Dicke model of 5 + 4 qubits

Qubits with Pauli matrices X, Y, Z form groups of N = 5 and 4, and Σₛ sums over group s. They couple to an untruncated mode through q = a + a† and yₛ = ΣₛXᵢ/√Nₛ. In units of a's quantum,
H = a†a + 0.25Σ₁Zᵢ + 0.5Σ₂Zᵢ + 0.2qy₁ + 0.25qy₂.
Enclose the ground energy E over all spin sectors, and ⟨q²⟩.

Bounds and percentage ranges are rounded outwards (lower ends down, upper ends up), and product states' energies are rounded up. Gaps and percentage errors come from the printed numbers.

With |A|² = A†A, a†a = |a − a†|²/4 + q²/4 − 1/2, so the commuting coordinates x = (q, y₁, y₂) have the potential xᵀKx/4, with K = [1, 0.4, 0.5; 0.4, 0, 0; 0.5, 0, 0]. The qubits' splittings are Δ = 0.5, 1. If each group were an oscillator (Holstein–Primakoff), the squared frequencies would be the eigenvalues of diag(1, 0.5, 1)(K + diag(0, 0.5, 1)), so z³ − 2.25z² + 1.17z − 0.1075 = 0 and z ≈ 0.117, 0.601, 1.53. The unrounded roots estimate E as (Σ√z − 2.5)/2 − 3.25 ≈ −3.32262. A product state with ⟨X⟩ = 0, 0, and each mode in its best Gaussian state, gives E ≤ −3.25000. Ritz's method on 930 permutation-symmetric states about it gives E ≤ −3.32001, a gain of C ≈ 0.0700.

From below, subtract |A|²/4 for one operator A on each mode and each qubit, as if the ground state were a Gaussian in x.
For a: A = (a − a†) + 0.943q + 0.296y₁ + 0.267y₂. Its commutator leaves (0.943 − 1)/2 = −0.0285.
For a qubit of group 1: A = −icY + 0.726(X − y₁/√5) + (0.205q + 0.66y₁ − 0.039y₂)/√5. Its own X has the weight 0.726 + (0.66 − 0.726)/5 = 0.7128, so c = 0.5/0.7128 ≈ 0.70146 makes the commutator supply 0.25Z. In the sum over the group, Σ(X − y/√N)² = N − y² and its cross terms cancel, so the group costs 5(c² + 0.726²)/4 ≤ 1.27391.
For a qubit of group 2: A = −icY + 1.017(X − y₂/√4) + (0.261q − 0.055y₁ + 0.98y₂)/√4. Its own X has the weight 1.017 + (0.98 − 1.017)/4 = 1.00775, so c = 1/1.00775 ≈ 0.99231, and the cost is 4(c² + 1.017²)/4 ≤ 2.01897.
Let W's rows be the linear forms in x that end each A. What is left of K is
K + diag(0, 0.726², 1.017²) − WᵀW = [0.000605, −0.000073, 0.000434; −0.000073, 0.000835, 0.000608; 0.000434, 0.000608, 0.001079].
That is positive semidefinite, with the nonzero pivots 6.1e-4, 8.3e-4, 2.4e-4, so E ≥ −0.0285 − 1.27391 − 2.01897 = −3.32138.

With more digits, and with parts of W left out:
restriction | lower bound | gap/C | time
no x in the mode's A (adiabatic) | −3.751 | 6.2 | 10 ms
W diagonal | −3.822 | 7.2 | 10 ms
no q in the qubits' A | −3.369 | 0.70 | 20 ms
no y in the mode's A | −3.415 | 1.4 | 20 ms
no restriction | −3.32064 | 0.0090 | 20 ms
The oscillator estimate is too low by 2.8% to 3.8% of C.

Re-optimized squares give H + 0.01q² ≥ −3.30789 and H − 0.01q² ≥ −3.33387. Subtracting E ≤ −3.32001 and dividing shows 1.212 ≤ ⟨q²⟩ ≤ 1.386 in the ground state, where a's vacuum has 1.

With one thing changed, and C taken afresh in each row:
change | product state's ⟨X⟩ | its energy | oscillator estimate | E | gap/C
mode–qubit couplings × 0.25 | 0, 0 | −3.2500000 | −3.2536594 | [−3.2536566, −3.2536554] | 3.3e-4
× 0.5 | 0, 0 | −3.250000 | −3.265152 | [−3.265094, −3.265078] | 0.0011
× 0.75 | 0, 0 | −3.25000 | −3.28639 | [−3.28601, −3.28589] | 0.0033
× 1.5 | 0.68, 0.544 | −3.341 | unstable | [−3.530, −3.495] | 0.23
× 2 | 0.924, 0.86 | −4.342 | unstable | [−4.483, −4.381] | 2.6
each N × 4 | 0, 0 | −13.00000 | −13.07262 | [−13.07209, −13.07189] | 0.0028
each N × 20 | 0, 0 | −65.000000 | −65.072617 | [−65.072511, −65.072468] | 5.9e-4